Bounds on the lowest ²E′ and ⁴A₂′ levels of three electrons on charges 3/2, 1, 1 and 1 (centred triangle, R = 2 bohr)

Three electrons move in the continuum around fixed point charges: X(2), X(3) and X(4) form an equilateral triangle, at a distance R from X(1) at its centre, where R = 2. In atomic units Ĥ = h₁ + h₂ + h₃ + 1/r₁₂ + 1/r₁₃ + 1/r₂₃, with h = −∇²/2 − (3/2)/r_X(1) − 1/r_X(2) − 1/r_X(3) − 1/r_X(4). Energies omit the Coulomb energy among the centres, 3·(3/2)/2 + 3·1/3.464 ≈ 3.116. The point group is D3h, with X(1) at (0, 0, 0), X(2) at (2.00, 0, 0), X(3) at (−1.00, 1.73, 0) and X(4) at (−1.00, −1.73, 0). In each of the sectors ²E′ (transforming like x) and ⁴A₂′ (transforming like y(3x² − y²)), the levels are E₀ ≤ E₁ ≤ …, with each multiplet counted once. Enclose E₀.

Bounds are rounded outwards (lower ones and ρ down, upper ones up). Percentage gaps come from the printed numbers.

The simplest bound unites the centres. With the hydrogen-like g_A = −∇²/2 − 4.5/r_A, h = (1/3)g_X(1) + (2/9)g_X(2) + (2/9)g_X(3) + (2/9)g_X(4), so dropping the repulsion and filling each g's shells gives at least −22.78125 for doublets (1s² 2s) and −15.1875 for quartets (1s 2s 2p). The states of h below −0.455 are counted by the eigenvalues above 1 of its Birman–Schwinger kernel. Expanding that in 1540 Sturmians, with a bound on the rest, shows that eigenvalue number 31 is at most 0.975, so there are only 30: 7×a₁′ + 6×e′ + 4×a₂″ + 3×e″ + a₂′. Gaussian orbitals |i⟩ approximate those, and a₁′ + 2×e′ + e″ more allow for correlation. Bounds on their residuals prove h ≥ Σ eᵢ|i⟩⟨i| − 0.455(1 − P), where P projects on all 37. These are the main ones used below, with their radius about the centre of charge, their mean inverse distance from each kind of centre (which shows where they sit) and their e:

orbital | √⟨r²⟩ | ⟨1/r_X(1)⟩ | ⟨1/r_X(2)⟩ | e
1a₁′ | 1.14 | 1.50 | 0.51 | −2.6337
1e′ | 2.13 | 0.56 | 0.60 | −1.7544
2a₁′ | 2.42 | 0.75 | 0.55 | −1.5012
1a₂″ | 2.20 | 0.58 | 0.40 | −1.3710
2e′ | 2.7 | 0.44 | 0.43 | −1.0979
1e″ | 3.2 | 0.38 | 0.34 | −0.9316
3e′ | 4.0 | 0.35 | 0.31 | −0.8495
4e′ | 4.8 | 0.27 | 0.27 | −0.6255

Without repulsion a configuration has its bare energy, the sum of its e. Bazley's projection restores part of the repulsion: by Cauchy–Schwarz, 1/r₁₂ is at least the operator that is (Q r₁₂ Q)⁻¹ on a set Q of orbital pairs and 0 elsewhere. One use of it is to split Ĥ into pairs, as half the sum of hᵢ + hⱼ + 2/rᵢⱼ. Each term is then above −3.540 (³E′) as a triplet and −3.886 (¹A₁′) as a singlet. That gives (3/4)(−3.540 − 3.886) ≥ −5.570 for doublets, which have on average 3/2 pairs of each kind, and (3/2)(−3.540) ≥ −5.310 for quartets, whose three pairs are all triplets. With the three projected repulsions kept together, a state with an electron outside P is only known to lie above the other two electrons' bound plus that electron's −0.455. That is a ceiling on the bounds, at −4.505 − 0.455 = −4.960 for doublets and −3.947 − 0.455 = −4.402 for quartets. With all pairs in Q, the sectors with the lowest bounds are:

sector | lowest configuration | bare | configurations | E₀ ≥
²E′ | (1a₁′)² 1e′ | −2.6337 − 2.6337 − 1.7544 = −7.0218 | 2936 | −5.389
²A₁′ | (1a₁′)² 2a₁′ | −2.6337 − 2.6337 − 1.5012 = −6.7686 | 1576 | −5.165
²A₂″ | (1a₁′)² 1a₂″ | −2.6337 − 2.6337 − 1.3710 = −6.6384 | 1452 | −5.049
²E″ | (1a₁′)² 1e″ | −2.6337 − 2.6337 − 0.9316 = −6.1990 | 2692 | ceiling
²A₂′ | 1a₁′ (1e′)² | −2.6337 − 1.7544 − 1.7544 = −6.1425 | 1352 | ceiling
⁴A₂′ | 1a₁′ (1e′)² | −2.6337 − 1.7544 − 1.7544 = −6.1425 | 668 | −4.947
⁴E′ | 1a₁′ 1e′ 2a₁′ | −2.6337 − 1.7544 − 1.5012 = −5.8893 | 1314 | −4.727
⁴E″ | 1a₁′ 1e′ 1a₂″ | −2.6337 − 1.7544 − 1.3710 = −5.7591 | 1272 | −4.554
⁴A₁′ | 1a₁′ 1e′ 2e′ | −2.6337 − 1.7544 − 1.0979 = −5.4860 | 654 | −4.420
⁴A₂″ | 1a₁′ 2a₁′ 1a₂″ | −2.6337 − 1.5012 − 1.3710 = −5.5059 | 656 | ceiling

The next bare energies in ²E′ are (1a₁′)² 2e′ at −6.3653, 1a₁′ (1e′)² at −6.1425 and (1a₁′)² 3e′ at −6.1169. The next bare energies in ⁴A₂′ are 1a₁′ 1e′ 2e′ at −5.4860, 1a₁′ 1e′ 3e′ at −5.2376 and 1a₁′ 1e′ 4e′ at −5.0136. With Q limited to pairs of the lowest orbitals (23 s in all), the ceiling and the first two levels' bounds are:

orbitals | ²E′ ceiling | E₀ ≥ | E₁ ≥ | ⁴A₂′ ceiling | E₀ ≥ | E₁ ≥
3 | −5.022 | −5.665 | −5.479 | −4.590 | −5.076 | −5.000
4 | −4.995 | −5.638 | −5.449 | −4.460 | −5.067 | −4.992
5 | −4.993 | −5.636 | −5.446 | −4.424 | −5.067 | −4.992
8 | −4.990 | −5.437 | −5.385 | −4.421 | −4.980 | −4.816
13 | −4.984 | −5.424 | −5.155 | −4.413 | −4.968 | −4.583
18 | −4.981 | −5.421 | −5.117 | −4.412 | −4.966 | −4.548
30 | −4.978 | −5.414 | ceiling | −4.409 | −4.961 | ceiling
33 | −4.966 | −5.403 | ceiling | −4.408 | −4.957 | ceiling
37 | −4.960 | −5.389 | ceiling | −4.402 | −4.947 | ceiling

For a normalized ψ of K symmetrized correlated Gaussians, λ = ⟨Ĥ⟩ is an upper bound and r = (Ĥ − λ)ψ is the residual. If λ < ρ ≤ E₁, then (Ĥ − E₀)(Ĥ − ρ) ≥ 0, which gives Temple's E₀ ≥ λ − ‖r‖²/(ρ − λ). Even with half its kinetic energy, h is certified to stay above −4.1. So with T the electrons' kinetic energy and any s > 0, Ĥ + c ≥ (T + s)/2 for c = 12.3 + s/2. Dividing the product by Ĥ + c discounts the residual's short wavelengths, and gives the weighted bound E₀ ≥ λ − μ(ρ + c)/(ρ − λ) for a certified μ ≥ 2⟨r|(T + s)⁻¹|r⟩. Both norms are rounded up far enough to cover the rounding of λ.

²E′ has ρ = −4.96, s = 2 and c = 13.3:

K | λ | ‖r‖² | μ | Temple's bound | weighted bound | seconds
2 | −5.138 | 2.67 | 0.272 | −20.2 | −17.883 | 0.2
4 | −5.234 | 2.04 | 0.142 | −12.68 | −9.557 | 0.4
8 | −5.294 | 1.71 | 0.0655 | −10.42 | −6.930 | 1.1
16 | −5.322 | 1.16 | 0.0273 | −8.53 | −5.951 | 3.3
32 | −5.331 | 0.746 | 0.0101 | −7.35 | −5.559 | 12
64 | −5.3351 | 0.397 | 0.00290 | −6.40 | −5.3996 | 46
128 | −5.3361 | 0.217 | 0.000814 | −5.914 | −5.3542 | 170

In the last row ρ − λ = 0.3761, so the weighted bound subtracts 0.000814·8.34/0.3761 ≤ 0.0181.

⁴A₂′ has ρ = −4.402, s = 2 and c = 13.3:

K | λ | ‖r‖² | μ | Temple's bound | weighted bound | seconds
2 | −4.803 | 2.10 | 0.197 | −10.04 | −9.175 | 0.2
4 | −4.887 | 1.57 | 0.0694 | −8.13 | −6.161 | 0.5
8 | −4.916 | 1.01 | 0.0240 | −6.89 | −5.332 | 1.2
16 | −4.925 | 0.685 | 0.00786 | −6.24 | −5.059 | 3.8
32 | −4.9285 | 0.367 | 0.00206 | −5.626 | −4.9634 | 12
64 | −4.92932 | 0.192 | 0.000442 | −5.294 | −4.93678 | 50
128 | −4.92948 | 0.0992 | 0.000104 | −5.118 | −4.93124 | 190

In the last row ρ − λ = 0.52748, so the weighted bound subtracts 0.000104·8.898/0.52748 ≤ 0.00176.

Here are the lower bounds together. In brackets is each one's gap to the best upper bound, relative to the ionization energy (the ion's ground energy, from a separate trial function, less this level's upper bound: −4.461 + 5.336 = 0.875 for ²E′) and the mean electron repulsion (1.121 for ⁴A₂′).

method | ²E′ | ⁴A₂′
united centres | −22.782 (1994%) | −15.188 (915%)
bare | −7.0218 (193%) | −6.1425 (108%)
pairs | −5.570 (27%) | −5.310 (34%)
Bazley, 37 orbitals | −5.389 (6.0%) | −4.947 (1.6%)
Temple | −5.914 (66%) | −5.118 (17%)
weighted | −5.3542 (2.1%) | −4.93124 (0.16%)
E₀ ∈ | [−5.3542, −5.3361] | [−4.93124, −4.92948]

⁴A₂′ − ²E′ is in [0.40486, 0.42472], and the first row whose bound on ⁴A₂′ proves that order is "pairs". Adding at most 3.117 for the centres puts ²E′ below −2.219, at least 0.094 below separated centres with one 1s electron on a charge 3/2, one 1s electron on a charge 1 and one 1s electron on another charge 1 (−9/8 − 1/2 − 1/2 = −2.125), which is not the only way to break up. Adding at least 3.116 for the centres puts ⁴A₂′ above −1.816, at least 0.309 above separated centres with one 1s electron on a charge 3/2, one 1s electron on a charge 1 and one 1s electron on another charge 1. The lowest doublet is ²E′, as the same methods give ²A₁′ ≥ −5.165, ²A₂″ ≥ −5.049 and at least −4.960 in every other sector. The lowest quartet is ⁴A₂′, as the same methods give ⁴E′ ≥ −4.727, ⁴E″ ≥ −4.554, ⁴A₁′ ≥ −4.420 and at least −4.402 in every other sector. The last trial functions have these means, which are not bounds (Σ runs over the electrons or their pairs, and equivalent centres are averaged):

state | kinetic energy | r₁₂ | Σ1/rᵢⱼ | Σ1/r_X(1) | Σ1/r_X(2)
²E′ | 2.306 | 2.62 | 1.445 | 2.830 | 1.614
⁴A₂′ | 2.504 | 3.06 | 1.121 | 2.315 | 1.694